The 5fδ level of ClH¹⁷⁺ at R = 1 bohr

An electron in ℝ³ has H = −½Δ − 17/r_A − 1/r_B in atomic units, with A and B fixed 1 apart. In ξ = r_A+r_B and η = r_B−r_A, 5fδ has axial angular momentum m = 2, one node in ξ and one node in η. We enclose the 5fδ eigenvalue E.

Bounds are rounded outwards (lower ones down, upper ones up). Gaps and percentages come from the printed numbers, unless stated otherwise.

At R = 0 the level is the 5f state of charge 18, at −162/25. 4dδ and 5fδ never cross, so at large R they end at −289/32 (n = 4 on A) and −289/50 (n = 5 on A), 5fδ with parabolic numbers n₁ = 1, n₂ = 1.

With E = −2p², 2r_Ar_B(H−E) splits into
X = −∂(ξ²−1)∂ + 4/(ξ²−1) + p²(ξ²−1) − 18ξ on ξ > 1 and Y = −∂(1−η²)∂ + 4/(1−η²) + p²(1−η²) − 16η on |η| < 1.
Let α be X's second eigenvalue, and β Y's second. Both grow with p, and they cancel at the p of 5fδ. So any p and λ with α ≥ λ ≥ −β prove E ≥ −2p², and the reverse inequalities prove the reverse.

For a lower bound take p = 1.79 and λ = −13.3, and put ν = 18/2p = 900/179 and x = 3.58(ξ−1). Expand in Laguerre functions, f = x e^(−x/2) Σ cₖLₖ⁽²⁾(x), whose squared norms go as the binomials C(k+2,2). X is the diagonal 7.16(k+3/2) − ν(ν−1) − 18, plus D†D with D = x d/dx + x/2 − 721/179, minus 7.16/(x+7.16). D†D is a sum of squares that link neighbouring k. The last term is −1 plus more squares, since f²x/(x+7.16) is the minimum of (f−d)² + xd²/7.16 over a second series d with coefficients dₖ. Dropping the squares that reach k ≥ 4 can only lower X + 13.3. It leaves a diagonal tail ≥ 13.4 and this form, exact in the proof and rounded here:
−15.21c₀² − 24.16c₁² − 5.353c₂² + 62.68c₃² + (3.028c₀ + 3c₁)² + 3(2.028c₁ + 4c₂)² + 6(1.028c₂ + 5c₃)² + (c₀ − d₀)² + 3(c₁ − d₁)² + 6(c₂ − d₂)² + 10(c₃ − d₃)² + 0.4190(d₀ − d₁)² + 1.676(d₁ − d₂)² + 4.190(d₂ − d₃)².
Gaussian elimination, here and below on the exact form, gives the pivots 1.42 (d₀), −5.75 (c₀), 4.99 (d₁), 12.1 (c₁), 11.2 (d₂), 4.95 (c₂), 12.2 (d₃), 30.3 (c₃). Each negative one counts an eigenvalue under λ, and with one negative pivot, α ≥ −13.3.

On series Σ (2l+1)uₗPₗ⁽²⁾(η) of associated Legendre functions, Y − 13.3 has the form Σ C(l+2,4)[(2l+1)(l²+l−29.3)uₗ² + 16(l+3)(uₗ−uₗ₊₁)² + 3.2041(l+3)(l+4)(uₗ−uₗ₊₂)²/(2l+3)]. Dropping the squares that reach l ≥ 9 leaves a tail ≥ 60.7 and this symmetric 7×7 band matrix:
l | diagonal | to l+1 | to l+2 | pivot
2 | −22.77 | −80 | −13.73 | −22.8
3 | 29.26 | −480 | −74.76 | 310
4 | 1163 | −1680 | −244.7 | 571
5 | 7125 | −4480 | −621.1 | 1529
6 | 27707 | −10080 | −1346 | 9613
7 | 81324 | −20160 | – | 65562
8 | 173945 | – | – | 166461
With one negative pivot, β ≥ 13.3 and E ≥ −2(1.79)² ≥ −6.409.

For an upper bound keep every square, but set the coefficients with k ≥ 4 or l ≥ 9 to zero, which can only raise α and β. At p = 1.78, λ = −13.5 and ν = 450/89, X + 13.5 gives
−15.33c₀² − 24.63c₁² − 6.533c₂² + 60.31c₃² + (3.056c₀ + 3c₁)² + 3(2.056c₁ + 4c₂)² + 6(1.056c₂ + 5c₃)² + 10(0.05618c₃)² + (c₀ − d₀)² + 3(c₁ − d₁)² + 6(c₂ − d₂)² + 10(c₃ − d₃)² + 0.4213(d₀ − d₁)² + 1.685(d₁ − d₂)² + 4.213(d₂ − d₃)² + 8.427d₃²,
with pivots 1.42 (d₀), −5.69 (c₀), 5.00 (d₁), 12.4 (c₁), 11.2 (d₂), 3.89 (c₂), 20.6 (d₃), −38.1 (c₃), so α < −13.5. Y − 13.5 gives Σ C(l+2,4)[(2l+1)(l²+l−29.5)uₗ² + 16(l+3)(uₗ−uₗ₊₁)² + 3.1684(l+3)(l+4)(uₗ−uₗ₊₂)²/(2l+3)]:
l | diagonal | to l+1 | to l+2 | pivot
2 | −23.92 | −80 | −13.58 | −23.9
3 | 21.43 | −480 | −73.93 | 289
4 | 1133 | −1680 | −242.0 | 487
5 | 7041 | −4480 | −614.2 | 436
6 | 27508 | −10080 | −1331 | −38749
7 | 83522 | −20160 | – | 90692
8 | 214798 | – | – | 210628
With 2 negative pivots, β < 13.5 and E < −6.336.

Keeping N Laguerre and L Legendre terms, and tuning p, gives these bounds on E. The spreads are the distances between the two bounds on α, and on β, at the true p.
N | L | α spread | β spread | lower | upper | gap/(−E) | time
0 | 0 | – | – | −17.3 | none | – | 7 ms
3 | 3 | 0.3 | 6 | −7.73 | −6.00 | 27% | 10 ms
3 | 5 | 0.3 | 0.3 | −6.49 | −6.32 | 2.7% | 20 ms
4 | 7 | 1×10⁻⁵ | 0.0008 | −6.37675 | −6.37652 | 0.0036% | 8 ms
4 | 9 | 1×10⁻⁵ | 5×10⁻⁷ | −6.3765402 | −6.3765365 | 5.8×10⁻⁵% | 9 ms
5 | 9 | 2×10⁻⁷ | 5×10⁻⁷ | −6.37653866 | −6.37653847 | 3.0×10⁻⁶% | 8 ms
The first row, with no squares, solves 10p + 9/p − 81/p² = 23. With long cuts but one whole group of squares omitted, the bound is −12.1 without 16(1−η) (90% too low), −8.11 without D†D (27% too low), −7.12 without p²(1−η²) (12% too low) and −6.473 without the differences of the dₖ (1.5% too low).

Uncertified, the eigenfunctions of X and Y for 5fδ have ⟨ξ⟩ = 2.537, ⟨ξ²⟩ = 7.982, ⟨η⟩ = 0.179 and ⟨η²⟩ = 0.244. So ⟨1/r_A⟩ = 2(2.537 + 0.179)/(7.982 − 0.244) = 0.702, ⟨1/r_B⟩ = 2(2.537 − 0.179)/(7.982 − 0.244) = 0.609. Their unrounded values give ⟨−½Δ⟩ = 6.17 and, by the virial theorem, dE/dR = 0.21.

Changing the number of η nodes from 1, cuts that reach a gap of 0.01% before rounding give:
level | ξ, η nodes | p | N | L | E
4dδ | 1, 0 | 2.2 | 3 | 7 | [−9.6687, −9.6683]
5fδ | 1, 1 | 1.8 | 4 | 7 | [−6.3768, −6.3765]
6gδ | 1, 2 | 1.5 | 5 | 8 | [−4.5054, −4.5053]
7hδ | 1, 3 | 1.3 | 6 | 8 | [−3.3188, −3.3186]
8iδ | 1, 4 | 1.1 | 7 | 9 | [−2.5383, −2.5382]